Bose–Bose mixture on the fluorite lattice at filling 1 + 1

Each site of the infinite fluorite lattice (fcc A sites, bonded to B sites in all the tetrahedral holes) holds any number of bosons a and b, with n = n_a + n_b. An A site (1/3 of all) has 8 neighbours, and a B site has 4 neighbours.
H = −Σ_⟨ij⟩ K_ij + Σ u_i, with K_ij = a_i†a_j + b_i†b_j + h.c. and u = 15n_a(n_a − 1) + 15n_b(n_b − 1) + (15/2)n_a n_b.
Bound e, the lowest energy per site at mean density ⟨n_a⟩ = 1 and ⟨n_b⟩ = 1.

Bounds and percentage ranges are rounded outwards (lower ends down, upper ends up), and the tail's coefficients down. Gaps and other percentages come from the printed numbers.

Anderson's bound writes H as a sum of overlapping cluster Hamiltonians h, each at least its lowest level. A chemical potential handles the density: replacing u by v = u − 22n shifts e by −44. Each h conserves N = Σ n, so small N can be diagonalized (levels at or near the minimum are rounded down, to certified floors). For the tail of large N, h is bounded by a sum of one-site floors, since ±K_ij ≤ n_i + n_j, and minimizing over the composition gives u ≥ (75/8)n² − 15n.
A bond, from A to B, has h = −K₁₂ + (1/8)v₁ + ¼v₂. For N = 0…6 the lowest levels, with their (N_a, N_b), are 0, −5.825 (1, 0), −10.3 (1, 1), −12.973 (2, 1), −14.9706 (2, 2), −13.909 (3, 2), −12.231 (3, 3). For whole n the floor is 1.1718n² − 5.625n ≥ 3n − 15.7512 on A and 2.34375n² − 10.25n ≥ 3n − 18.657 on B, so h ≥ 3N − 34.4082, which is at least −13.4082 from N = 7 on. So e ≥ 44 + 8/3 × (−14.9706) ≥ 4.078.

Trial states bound e from above. The best Gutzwiller product of one-site states that was found has probabilities P(0), P(1), … ≈ 0.001, 0.066, 0.866, 0.066, 0.001, <0.001, … with |⟨a⟩| = 0.44 and |⟨b⟩| = 0.44 on A, and <0.001, 0.036, 0.928, 0.035, 0.001, <0.001, … with |⟨a⟩| = 0.32 and |⟨b⟩| = 0.32 on B. From its unrounded amplitudes, on-site energy 8.962 and hopping −1.534 give e ≤ 7.428. Products of clusters of 2 and 1 sites, holding 1/8 of the bonds, give 7.361. Those of 3 sites, holding 1/4 of the bonds, give 7.291. A pair gas starts from n = 2 everywhere, with energy 7.5. Exciting a bond to the normalized first-order correction to its two sites costs Δ = 30, with matrix element τ = 2√2. Let ψ be the square root of a distribution that excites disjoint bonds with weight y² each, y = 0.087. As ψ ≥ 0 and no off-diagonal element of H is positive, other hops can be dropped, and a bond that is excited with probability w adds at most w(Δ − 2τ/y). The monomer–dimer recursion gives w ≥ 0.006994. With 8/3 bonds per site that adds at most −0.653, so e ≤ 6.847.

In the table, a cluster's bonds first have equal weights within a class, each with its share of its ends. Then each u, n_a, n_b and bond gets its own weight. The chemical potential is optimized for every entry. Sectors up to the listed N are certified one by one, on symmetric states, which hold the lowest level by Perron–Frobenius. Gaps from the reweighted bounds to 6.847 are relative to T = 1.21, the size of the retained hopping energy in the pair gas.
clusters | sites | N ≤ | states in the largest sector | e ≥ (equal) | e ≥ (reweighted) | gap | seconds
bonds | 2 | 18 | 100 | 4.078 | 4.078 | 229% | 0.7
pairs of adjacent bonds | 3, 3 | 11 | 300 | 4.964 | 5.209 | 135% | 2
4-rings | 4 | 14 | 3800 | 5.460 | 5.460 | 115% | 3

At the optimum the 4-site cluster has N = 8. Thus 5.460 ≤ e ≤ 6.847, and the Gutzwiller bound is too high by 48% to 163% of T.

With the hopping scaled by s, using reweighted pairs of adjacent bonds:
s | e ≥ | Gutzwiller e ≤
1/4 | 7.373 | 7.501
1/2 | 6.966 | 7.501
3/4 | 6.246 | 7.501
5/4 | 3.876 | 6.677
3/2 | 2.291 | 5.423
2 | −1.447 | 2.083
As e is concave in s, the true hopping energy at s = 1 is at least (−1.447 − 6.847)/1 = −8.294 and at most (6.847 − 7.373)/0.75 < −0.701.